The order of the levels of a Coulomb-plus-square-root potential for bottomonium

In the continuum in three dimensions, H = −0.2∇² + V(r), in GeV and GeV⁻¹, for two quarks of mass 5, with V(r) = −0.2/r + 0.7√r. A level's label starts with its number of radial nodes plus one. In what order do the lowest levels come, and how short a proof does each step have?

Bounds are rounded outwards (lower ones down, upper ones up), and each staircase's heights away from the curve that it bounds, sometimes with an extra margin. Gaps between levels come from the printed numbers.

At a fixed energy ε, w = √r times the radial function obeys w″ = Qw in the variable ln r, with Q = (ℓ + ½)² + 5r²(V − ε). By Sturm's theorem its zeros count the sector's levels below ε, and raising Q can only remove zeros. So a staircase above Q can prove that one level is below ε, and a staircase below Q that the next is above. The table lists consecutive levels from a validated integration, with the running number of states, not counting spin. It then gives the uncertified kinetic energy, the gap to the next level, between the middles of their intervals and relative to the lower one's kinetic energy, a separating ε, and the fewest steps found for the two staircases, with at most 60 each and round radii.

level | E between | states | ⟨T⟩ | gap | ε | steps
1s | 0.7835 and 0.7836 | 1 | 0.301 | 118% | 1.03 | 5 + 3
1p | 1.1386 and 1.1387 | 4 | 0.300 | 42% | 1.2 | 10 + 15
2s | 1.2659 and 1.2660 | 5 | 0.331 | 30% | 1.32 | 21 + 6
1d | 1.3667 and 1.3668 | 10 | 0.324 | 32% | 1.4 | 14 + 10
2p | 1.4717 and 1.4718 | 13 | 0.346 | 21% | 1.52 | 19 + 10
1f | 1.5458 and 1.5459 | 20 | 0.348 | 7.2% | – | none found
3s | 1.5708 and 1.5709 | 21 | 0.371 | 17% | 1.6 | 55 + 17
2d | 1.6352 and 1.6353 | 26 | 0.367 | 17% | 1.67 | 22 + 8
1g | 1.6970 and 1.6971 | 35 | 0.372 | – | – | –

Two of these pairs of staircases are written out below. On a step of height ±k², let a be k times its length in ln r. Then y = w′/w becomes k(y + k tanh a)/(k + y tanh a) for +k², and k(y − k tan a)/(k + y tan a) for −k². A finite first step starts w at y = k, and the last step adds a zero if it's entered with y < −k. A wall is an infinitely high step, which starts w at zero or ends the count. Each row gives the radius where a step ends, its height (proved in interval arithmetic), a, the new y and the zeros so far. The proof itself uses unrounded a and y.

For 1p < 1.2, Q = 2.25 − r − 6r² + 3.5r^(5/2), and a staircase above Q must give at least one zero:
r | height | a | y | zeros
0.56 | 2.26 | – | 1.503 | 0
0.82 | 0.63 | 0.3027 | 1.116 | 0
1.05 | −0.47 | 0.1695 | 0.7809 | 0
1.3 | −1.46 | 0.2581 | 0.3946 | 0
1.6 | −2.44 | 0.3243 | −0.1203 | 0
2.45 | −3.33 | 0.7775 | −2.050 | 0
2.9 | −0.98 | 0.1669 | −3.404 | 0
3.5 | 5.47 | 0.4398 | −6.121 | 0
4.6 | 29.54 | 1.485 | 74.41 | 1
∞ | wall | – | – | 1

For 2s > 1.2, Q = 0.25 − r − 6r² + 3.5r^(5/2), and a staircase below Q must give at most one zero:
r | height | a | y | zeros
0.077 | 0.14 | – | 0.3742 | 0
0.165 | −0.04 | 0.1524 | 0.2668 | 0
0.25 | −0.27 | 0.2159 | 0.1373 | 0
0.34 | −0.55 | 0.2280 | −0.03334 | 0
0.43 | −0.87 | 0.2190 | −0.2429 | 0
0.53 | −1.25 | 0.2338 | −0.5369 | 0
0.64 | −1.71 | 0.2466 | −0.9660 | 0
0.77 | −2.26 | 0.2780 | −1.708 | 0
0.99 | −3.21 | 0.4503 | −4.775 | 0
2.65 | −5.96 | 2.404 | −0.9198 | 1
3.1 | −4.53 | 0.3338 | −1.950 | 1
3.5 | −1.29 | 0.1378 | −2.767 | 1
4.1 | 3.46 | 0.2943 | −3.890 | 1
5.4 | 14.42 | 1.046 | −4.619 | 1
∞ | 57.05 | – | k ≈ 7.553 | 1

For 1d < 1.4, Q = 6.25 − r − 7r² + 3.5r^(5/2), and a staircase above Q must give at least one zero:
r | height | a | y | zeros
0.83 | 6.26 | – | 2.502 | 0
1.15 | 2.8 | 0.5457 | 1.912 | 0
1.4 | 0.81 | 0.1770 | 1.508 | 0
1.6 | −0.75 | 0.1156 | 1.171 | 0
1.8 | −1.93 | 0.1636 | 0.8265 | 0
2 | −3.01 | 0.1828 | 0.4649 | 0
2.25 | −3.95 | 0.2341 | −0.008586 | 0
3.1 | −4.85 | 0.7058 | −1.892 | 0
3.4 | −3.46 | 0.1718 | −2.689 | 0
3.8 | −0.1 | 0.03517 | −3.853 | 0
4.2 | 5.1 | 0.2260 | −5.398 | 0
4.9 | 19.3 | 0.6772 | −10.19 | 0
6.5 | 81.01 | 2.543 | 10.99 | 1
∞ | wall | – | – | 1

For 2p > 1.4, Q = 2.25 − r − 7r² + 3.5r^(5/2), and a staircase below Q must give at most one zero:
r | height | a | y | zeros
0.47 | 0.76 | – | 0.8718 | 0
0.72 | −0.56 | 0.3192 | 0.4509 | 0
0.94 | −1.88 | 0.3656 | −0.06570 | 0
1.2 | −3.51 | 0.4575 | −1.005 | 0
1.55 | −5.65 | 0.6083 | −3.772 | 0
3.6 | −9.56 | 2.605 | −1.122 | 1
4.2 | −6.01 | 0.3779 | −2.560 | 1
4.9 | 1.09 | 0.1609 | −3.933 | 1
7.2 | 15.29 | 1.505 | −4.392 | 1
∞ | 119.02 | – | k ≈ 10.91 | 1